Ising model on the square lattice of alternating rows: how to share the energy among clusters

The infinite square lattice of alternating rows consists of the integer points (x, y), of type A for even y and B for odd y, with metric R² = x² + y². Each site has a spin σ = ±1, and H = Σ J σᵢσⱼ − Σ h σᵢ, counting each pair once, with couplings labelled by symmetry class.

class | R² | example | pairs per site
1 | 1 | (0,0) to (0,1), A–B | 1
1′ | 1 | (0,0) to (1,0), A–A | 1/2
1″ | 1 | (0,1) to (1,1), B–B | 1/2
2 | 2 | (0,0) to (1,1), A–B | 2

Bound the ground-state energy per site, E₀, for (J₁, J₁′, J₁″, J₂, h) = (3, 3, 1, 2, 14), (3, −3, 3, 1, 7) and (3, 1, −2, 1, 7).

With spatial averages M = ⟨σ⟩ and C = ⟨σᵢσⱼ⟩, the energy per site is E = J₁C₁ + (1/2)J₁′C₁′ + (1/2)J₁″C₁″ + 2J₂C₂ − (1/2)hM_A − (1/2)hM_B. If a cluster's energy ε averages to E over its symmetry images, then E₀ ≥ min ε. Equal shares divide each coefficient by the number of such terms in the cluster. Optimized shares, from a linear program, move weight between terms that are congruent under the lattice's symmetries. Consistent marginals also allow differences of congruent products that are not in H, which average to zero too. Every bound is checked exactly on all states. The clusters need not be nested, and a site's letter also stands for its value.

sites | cluster | terms in M_A, M_B, C₁, C₁′, C₁″, C₂ | states up to symmetry
4 | a (0,0), b (1,0), c (0,1), d (1,1) | 2, 2, 2, 1, 1, 2 | 10
6 | a (0,0), b (1,0), c (0,1), d (1,1), e (0,2), f (1,2) | 4, 2, 4, 2, 1, 4 | 24
8 | a (0,0), b (1,0), c (−1,1), d (0,1), e (1,1), f (2,1), g (0,2), k (1,2) | 4, 4, 4, 2, 3, 8 | 88
9 | a (0,0), b (1,0), c (2,0), d (0,1), e (1,1), f (2,1), g (0,2), k (1,2), l (2,2) | 6, 3, 6, 4, 2, 8 | 168
12 | a (−1,0), b (0,0), c (1,0), d (2,0), e (−1,1), f (0,1), g (1,1), k (2,1), l (−1,2), m (0,2), o (1,2), p (2,2) | 8, 4, 8, 6, 3, 12 | 1120

The 4-site cluster can be checked by hand. The table below lists its states up to symmetry, with their sums of the terms in M_A, M_B, C₁, C₁′, C₁″, C₂, and their energies.
For (3, 3, 1, 2, 14), equal shares for (M_A, M_B, C₁, C₁′, C₁″, C₂) are (−7/2, −7/2, 3/2, 3/2, 1/2, 2), which gives ε₁ ≥ −8.
For (3, −3, 3, 1, 7), equal shares are (−7/4, −7/4, 3/2, −3/2, 3/2, 1), which gives ε₂ ≥ −13/2.
For (3, 1, −2, 1, 7), equal shares are (−7/4, −7/4, 3/2, 1/2, −1, 1), which gives ε₃ ≥ −11/2.

abcd | sums of its terms | 2ε₁ | 4ε₂ | 4ε₃
++++ | 2, 2, 2, 1, 1, 2 | −10 | −8 | −10
+++− | 2, 0, 0, 1, −1, 0 | −12 | −26 | −8
++−− | 2, −2, −2, 1, 1, −2 | −10 | −20 | −22
+−++ | 0, 2, 0, −1, 1, 0 | −16 | −2 | −20
+−+− | 0, 0, 2, −1, −1, −2 | −6 | 4 | 6
+−−+ | 0, 0, −2, −1, −1, 2 | −2 | −4 | −2
+−−− | 0, −2, 0, −1, 1, 0 | 12 | 26 | 8
−−++ | −2, 2, −2, 1, 1, −2 | −10 | −20 | −22
−−+− | −2, 0, 0, 1, −1, 0 | 16 | 2 | 20
−−−− | −2, −2, 2, 1, 1, 2 | 46 | 48 | 46

For (3, 3, 1, 2, 14), take σ = −1 only where 2x + y ≡ 0 mod 4 (4-site cell). Its moments (M_A, M_B, C₁, C₁′, C₁″, C₂) are (0, 1, 0, −1, 1, 0), so E₀ ≤ −8. The table gives a lowest state of each cluster under equal shares, and its lower bounds. Gaps, in brackets, are relative to the ordering energy (a uniformly random configuration’s energy minus this one’s), 8. Consistent marginals gain nothing over optimized shares on these clusters. An entry “same” repeats the bound to its left.

sites | lowest state | equal | optimized
4 | +−++ | −8 | same
6 | +−+++− | −8 | same
8 | +++−−+++ | −26/3 (8.3%) | −8
9 | +−+++++−+ | −28/3 (17%) | −8
12 | +−−++++++−−+ | −25/3 (4.2%) | −8

So E₀ = −8. On 8 sites equal shares pick +++−−+++, which, averaged over the cluster's symmetries, gives ⟨ae⟩ = −1 but ⟨ac⟩ = 1, although these are congruent.

For (3, −3, 3, 1, 7), take σ = −1 only where 2x + y ≡ 1 mod 4 (4-site cell). Its moments are (1, 0, 0, 1, −1, 0), so E₀ ≤ −13/2. Gaps, in brackets, are relative to the ordering energy, 13/2. Consistent marginals gain nothing over optimized shares on these clusters.

sites | lowest state | equal | optimized
4 | +++− | −13/2 | same
6 | +++−++ | −13/2 | same
8 | +++−−+++ | −17/2 (31%) | −13/2
9 | ++++−++++ | −20/3 (2.6%) | −13/2
12 | +++++−+−++++ | −13/2 | same

So E₀ = −13/2.

For (3, 1, −2, 1, 7), take σ = −1 on type A and σ = +1 on type B. Its moments are (−1, 1, −1, 1, 1, −1), so E₀ ≤ −11/2. Gaps, in brackets, are relative to the ordering energy, 11/2. Consistent marginals gain nothing over optimized shares on these clusters.

sites | lowest state | equal | optimized
4 | ++−− | −11/2 | same
6 | ++−−++ | −11/2 | same
8 | +++−−+++ | −17/3 (3.0%) | −11/2
9 | +++−−−+++ | −11/2 | same
12 | ++++−−−−++++ | −11/2 | same

So E₀ = −11/2.

The linear programs for the two largest clusters took 0.07 s on 9 sites and 0.8 s on 12 sites.